Half molecule, half atom: a lower bound for masses 1, 1 and 1/4 and charges −1, −1 and 1

In the 3D continuum (ħ = 1), three particles with masses 1, 1 and 1/4 and charges −1, −1 and 1 have
H = p₁²/2 + p₂²/2 + 2p₃² + 1/r₁₂ − 1/r₁₃ − 1/r₂₃.
E is the bottom of the spectrum at zero total momentum, with no exchange symmetry imposed.

Final and intermediate bounds are rounded outwards (lower ones down, upper ones up), with their coefficients and those of P rounded in the safe direction. Gaps come from the printed bounds.

1. The split. H is the sum of a molecule with 1 and 2 fixed and an atom with 3 fixed, so E is at least the sum of their lowest energies:
H′ = 2p₃² + 0.78(1.05/r₁₂ − 1/r₁₃ − 1/r₂₃),
H″ = p₁²/2 + p₂²/2 + 0.181/r₁₂ − 0.22/r₁₃ − 0.22/r₂₃.
By scaling, H′ is at least (1/4)·0.78² times the least value of ε + 1.05/R, where ε is the lowest level of h = −∇²/2 − 1/r₁ − 1/r₂ with centres R apart.

2. The molecule at a few distances. Put ξ = (r₁ + r₂)/R, η = (r₂ − r₁)/R, x = η² and ψ = (ξ + c)^σ·e^(−pξ)P(x), with σ = 2R/(2p) − 1. Then hψ/ψ + 2p²/R² = (GP/P − f)/(2r₁r₂), where y = 1/(ξ + c),
f = σ[2pc + σ + 1 − 2(p(c² − 1) + cσ)y + (σ − 1)(c² − 1)y²] and GP = (1 − x)(p²P − 2P′ − 4xP″) + 4xP′.
By Barta's inequality, P > 0 and GP ≥ P·max f prove that h is at least −2p²/R². P comes from the power series, and a polynomial is nonnegative on [0, 1] if its coefficients' running sums are.
R = 1.3, p = 1.07: σ = 2.6/2.14 − 1 ≈ 0.21495, and c = 0.9 gives f ≤ 0.676 + 0.005y + 0.033y² ≤ 0.688 for 0 < y ≤ 1/1.9. P = 1 + 0.22x has GP − 0.688P = 0.0169 + 0.275618x − 0.251878x² ≥ 0. So R²ε ≥ −2.2898.
R = 2.1, p = 1.55: σ = 4.2/3.1 − 1 ≈ 0.35484, and c = 0.9 gives f ≤ 1.471 − 0.017y + 0.044y² ≤ 1.475 for 0 < y ≤ 1/1.9. P = 1 + 0.46x + 0.06x² has GP − 1.475P = 0.0075 + 0.06415x + 0.1505x² − 0.14415x³ ≥ 0. So R²ε ≥ −4.805.
R = 4.6, p = 2.83: σ = 9.2/5.66 − 1 ≈ 0.62544, and c = 0.9 gives f ≤ 4.203 − 0.031y + 0.045y² ≤ 4.203 for 0 < y ≤ 1/1.9. P = 1 + 1.9x + 0.88x² + 0.19x³ has GP − 4.203P = 0.0059 + 0.06231x + 0.032282x² + 1.655289x³ − 1.521691x⁴ ≥ 0. So R²ε ≥ −16.0178.
R = 8.9, p = 4.94: σ = 17.8/9.88 − 1 ≈ 0.80162, and c = 0.92 gives f ≤ 8.731 + 0.035y + 0.025y² ≤ 8.757 for 0 < y ≤ 1/1.92. P = 1 + 7.823x + 12.07x² + 7.981x³ + 2.956x⁴ + 0.714x⁵ has GP − 8.757P = 0.0006 + 0.0977518x − 0.0849008x² − 0.0099374x³ + 0.058218x⁴ + 17.5746308x⁵ − 17.4241704x⁶ ≥ 0. So R²ε ≥ −48.8072.

3. Between them. R²ε is concave, since in units of R the operator R²h is linear in R. So it lies above its chords, and for U = ε + 1.05/R:
R ≤ 0.75: the united atom gives R²ε ≥ −2R², and U ≥ −0.6.
0.75 to 1.3: R²ε ≥ 0.463 − 2.118R, so U ≥ 0.463/R² − 1.068/R ≥ −0.616, with the minimum at R ≈ 0.867.
1.3 to 2.1: R²ε ≥ 1.797 − 3.144R, so U ≥ 1.797/R² − 2.094/R ≥ −0.611, with the minimum at R ≈ 1.72.
2.1 to 4.6: R²ε ≥ 4.615 − 4.486R, so U ≥ 4.615/R² − 3.436/R ≥ −0.640, with the minimum at R ≈ 2.69.
4.6 to 8.9: R²ε ≥ 19.061 − 7.626R, so U ≥ 19.061/R² − 6.576/R ≥ −0.568, with the minimum at R ≈ 5.80.
R ≥ 8.9: ε rises with R (Lieb and Simon), so U ≥ −48.8072/8.9² ≥ −0.617.
So H′ ≥ −(1/4)·0.78²·0.640 ≥ −0.0974.

4. The atom. Without 0.181/r₁₂ the ground state is exp(−0.22r₁₃ − 0.22r₂₃), at −0.0242 − 0.0242 = −0.0484, and the next level is 0.01815 higher. The bare ground state has ⟨r₁₂⟩ = 35/(16·0.22) = 875/88, so by Cauchy–Schwarz 0.181/r₁₂ is at least 0.181/(875/88) times its projector. That lifts this one state and leaves the next level where it is.
H″ ≥ −0.0484 + min(0.181/(875/88), 0.01815) ≥ −0.0303. Together, E ≥ −0.0974 − 0.0303 = −0.1277.

5. Bazley's bound on the whole of H. With p₃² dropped, the bare state exp(−r₁₃ − r₂₃) has ⟨r₁₂⟩ = 35/16, and the same projection gives E ≥ −1 + min(1/(35/16), 3/8) = −0.625.

6. A trial state. Any state's mean energy bounds E from above. Put r₁₂ = x + y, r₁₃ = x + z, r₂₃ = y + z, with volume r₁₂r₁₃r₂₃ dx dy dz. For the weight exp(−αx − βy − γz), let Π = αβγ. In units of 1/Π³, the overlap (the integral of 1) is 2(α + β + γ)(αβ + αγ + βγ) − 4Π, and the integral of 1/r₁₂ is 2α²β² + (α + β + γ)Π. By parts, ψ = e^(−F) has ⟨p²⟩ = ⟨∇²F⟩/2. Between two exponentials with exponents a, b and a′, b′ at a particle, its p² gives (a + b)(a′ + b′) − (ab′ + a′b)(1 − cos θ), with θ the angle there, and the integral of 1 − cos θ₁ is 4α²(β + γ). Take ψ = φ + χ, with φ = exp(−r₁₂ − 10r₁₃ − 2r₂₃) and χ = exp(−r₁₂ − 2r₁₃ − 10r₂₃).
φ² has (α, β, γ) = (22, 6, 24), Π = 3168 and overlap 2·52·804 − 4·3168 = 70944. 1/r₁₂ gives 2·132² + 164736 = 199584, 1/r₁₃ gives 2·528² + 164736 = 722304 and 1/r₂₃ gives 2·144² + 164736 = 206208.
Then p₁² gives 199584 + 10·722304 = 7422624, p₂² gives 199584 + 2·206208 = 612000 and p₃² gives 10·722304 + 2·206208 = 7635456. The kinetic energy is (1/2)·7422624 + (1/2)·612000 + 2·7635456 = 19288224 and the net attraction is −199584 + 722304 + 206208 = 728928.
φχ has (α, β, γ) = (14, 14, 24), Π = 4704 and overlap 2·52·868 − 4·4704 = 71456. 1/r₁₂ gives 2·196² + 244608 = 321440, 1/r₁₃ gives 2·336² + 244608 = 470400 and 1/r₂₃ gives 2·336² + 244608 = 470400. The three 1 − cos θ give 29792, 29792 and 64512.
Then p₁² gives 33·71456 − 12·29792 = 2000544, p₂² gives 33·71456 − 12·29792 = 2000544 and p₃² gives 144·71456 − 104·64512 = 3580416. The kinetic energy is (1/2)·2000544 + (1/2)·2000544 + 2·3580416 = 9161376 and the net attraction is −321440 + 470400 + 470400 = 619360.
χ² mirrors φ², so φχ counts with the relative weight (33/49)³ ≈ 0.3054595. The sums are about 92770.9 for the norm, 22086700 for the kinetic energy and 918117 for the attraction.
Multiplying the exponents by λ gives ⟨H⟩ ≤ 238.08λ² − 9.8966λ. At λ ≈ 0.02078, E ≤ −9.8966²/(4·238.08) ≤ −0.1028.

Result: −0.1277 ≤ E ≤ −0.1028. Relative to the trial state's total binding, 0.1028, the gaps are 24.2% (molecule plus atom) and 508% (Bazley). A large basis gives −0.1075 (uncertified), 0.0202 above the lower bound and 0.0047 below the upper.

Second case. Three particles with masses 1, 1 and 1/4 and charges −1, −1 and 5/4 have
H = p₁²/2 + p₂²/2 + 2p₃² + 1/r₁₂ − 5/(4r₁₃) − 5/(4r₂₃).

1. The split.
H′ = 2p₃² + 1.025(0.95/r₁₂ − 1/r₁₃ − 1/r₂₃),
H″ = p₁²/2 + p₂²/2 + 0.02625/r₁₂ − 0.225/r₁₃ − 0.225/r₂₃.
By scaling, H′ is at least (1/4)·1.025² times the least value of ε + 0.95/R, where ε is the lowest level of h = −∇²/2 − 1/r₁ − 1/r₂ with centres R apart.

2. The molecule at a few distances.
R = 0.98, p = 0.842: σ = 1.96/1.684 − 1 ≈ 0.16390, and c = 0.926 gives f ≤ 0.4464 − 0.0104y + 0.0196y² ≤ 0.4464 for 0 < y ≤ 1/1.926. P = 1 + 0.13x has GP − 0.4464P = 0.002564 + 0.10516932x − 0.09216532x² ≥ 0. So R²ε ≥ −1.417928.
R = 1.6, p = 1.25: σ = 3.2/2.5 − 1 = 0.28, and c = 0.9 gives f ≤ 0.989 − 0.008y + 0.039y² ≤ 0.996 for 0 < y ≤ 1/1.9. P = 1 + 0.283x + 0.024x² has GP − 0.996P = 0.0005 + 0.0078195x + 0.0514085x² − 0.0375x³ ≥ 0. So R²ε ≥ −3.125.
R = 2.5, p = 1.77: σ = 5/3.54 − 1 ≈ 0.41243, and c = 0.9 gives f ≤ 1.897 − 0.028y + 0.047y² ≤ 1.897 for 0 < y ≤ 1/1.9. P = 1 + 0.617x + 0.111x² has GP − 1.897P = 0.0019 − 0.0003497x + 0.4241856x² − 0.3477519x³ ≥ 0. So R²ε ≥ −6.2658.
R = 4, p = 2.53: σ = 8/5.06 − 1 ≈ 0.58103, and c = 0.896 gives f ≤ 3.553 − 0.025y + 0.049y² ≤ 3.554 for 0 < y ≤ 1/1.896. P = 1 + 1.42x + 0.51x² + 0.08x³ has GP − 3.554P = 0.0069 + 0.041698x + 0.162641x² + 0.323293x³ − 0.512072x⁴ ≥ 0. So R²ε ≥ −12.8018.
R = 6.7, p = 3.85: σ = 13.4/7.7 − 1 ≈ 0.74026, and c = 0.9 gives f ≤ 6.419 + 0.097y + 0.037y² ≤ 6.481 for 0 < y ≤ 1/1.9. P = 1 + 4.17x + 3.74x² + 1.47x³ + 0.33x⁴ has GP − 6.481P = 0.0015 + 0.101555x + 0.087385x² + 0.085855x³ + 4.72362x⁴ − 4.891425x⁵ ≥ 0. So R²ε ≥ −29.645.

3. Between them. R²ε is concave, since in units of R the operator R²h is linear in R. So it lies above its chords, and for U = ε + 0.95/R:
R ≤ 0.71: the united atom gives R²ε ≥ −2R², and U ≥ −0.662.
0.71 to 0.98: R²ε ≥ 0.069 − 1.518R, so U ≥ 0.069/R² − 0.568/R ≥ −0.664, with the minimum at R = 0.71.
0.98 to 1.6: R²ε ≥ 1.280 − 2.754R, so U ≥ 1.280/R² − 1.804/R ≥ −0.636, with the minimum at R ≈ 1.42.
1.6 to 2.5: R²ε ≥ 2.459 − 3.490R, so U ≥ 2.459/R² − 2.54/R ≥ −0.656, with the minimum at R ≈ 1.94.
2.5 to 4: R²ε ≥ 4.629 − 4.358R, so U ≥ 4.629/R² − 3.408/R ≥ −0.628, with the minimum at R ≈ 2.72.
4 to 6.7: R²ε ≥ 12.154 − 6.239R, so U ≥ 12.154/R² − 5.289/R ≥ −0.576, with the minimum at R ≈ 4.60.
R ≥ 6.7: ε rises with R (Lieb and Simon), so U ≥ −29.645/6.7² ≥ −0.661.
So H′ ≥ −(1/4)·1.025²·0.664 ≥ −0.1745.

4. The atom. Without 0.02625/r₁₂ the ground state is exp(−0.225r₁₃ − 0.225r₂₃), at −81/3200 − 81/3200 = −0.050625, and the next level is 243/12800 higher. The bare ground state has ⟨r₁₂⟩ = 35/(16·0.225) = 175/18, so by Cauchy–Schwarz 0.02625/r₁₂ is at least 0.02625/(175/18) times its projector.
H″ ≥ −0.050625 + min(0.02625/(175/18), 243/12800) ≥ −0.0480. Together, E ≥ −0.1745 − 0.0480 = −0.2225.

5. Bazley's bound on the whole of H. With p₃² dropped, the bare state exp(−5r₁₃/4 − 5r₂₃/4) has ⟨r₁₂⟩ = 7/4, and the same projection gives E ≥ −25/16 + min(1/(7/4), 75/128) = −111/112 ≥ −0.9911.

6. A trial state. Take ψ = φ + χ, with φ = exp(−r₁₂ − 7r₁₃ − 2r₂₃) and χ = exp(−r₁₂ − 2r₁₃ − 7r₂₃).
φ² has (α, β, γ) = (16, 6, 18), Π = 1728 and overlap 2·40·492 − 4·1728 = 32448. 1/r₁₂ gives 2·96² + 69120 = 87552, 1/r₁₃ gives 2·288² + 69120 = 235008 and 1/r₂₃ gives 2·108² + 69120 = 92448.
Then p₁² gives 87552 + 7·235008 = 1732608, p₂² gives 87552 + 2·92448 = 272448 and p₃² gives 7·235008 + 2·92448 = 1829952. The kinetic energy is (1/2)·1732608 + (1/2)·272448 + 2·1829952 = 4662432 and the net attraction is −87552 + (5/4)·235008 + (5/4)·92448 = 321768.
φχ has (α, β, γ) = (11, 11, 18), Π = 2178 and overlap 2·40·517 − 4·2178 = 32648. 1/r₁₂ gives 2·121² + 87120 = 116402, 1/r₁₃ gives 2·198² + 87120 = 165528 and 1/r₂₃ gives 2·198² + 87120 = 165528. The three 1 − cos θ give 14036, 14036 and 28512.
Then p₁² gives 24·32648 − 9·14036 = 657228, p₂² gives 24·32648 − 9·14036 = 657228 and p₃² gives 81·32648 − 53·28512 = 1133352. The kinetic energy is (1/2)·657228 + (1/2)·657228 + 2·1133352 = 2923932 and the net attraction is −116402 + (5/4)·165528 + (5/4)·165528 = 297418.
χ² mirrors φ², so φχ counts with the relative weight (96/121)³ ≈ 0.4994104. The sums are about 48752.8 for the norm, 6122670 for the kinetic energy and 470302 for the attraction.
Multiplying the exponents by λ gives ⟨H⟩ ≤ 125.59λ² − 9.6466λ. At λ ≈ 0.03841, E ≤ −9.6466²/(4·125.59) ≤ −0.1852.

Result: −0.2225 ≤ E ≤ −0.1852. Relative to the trial state's total binding, 0.1852, the gaps are 20.1% (molecule plus atom) and 435% (Bazley). A large basis gives −0.1936 (uncertified).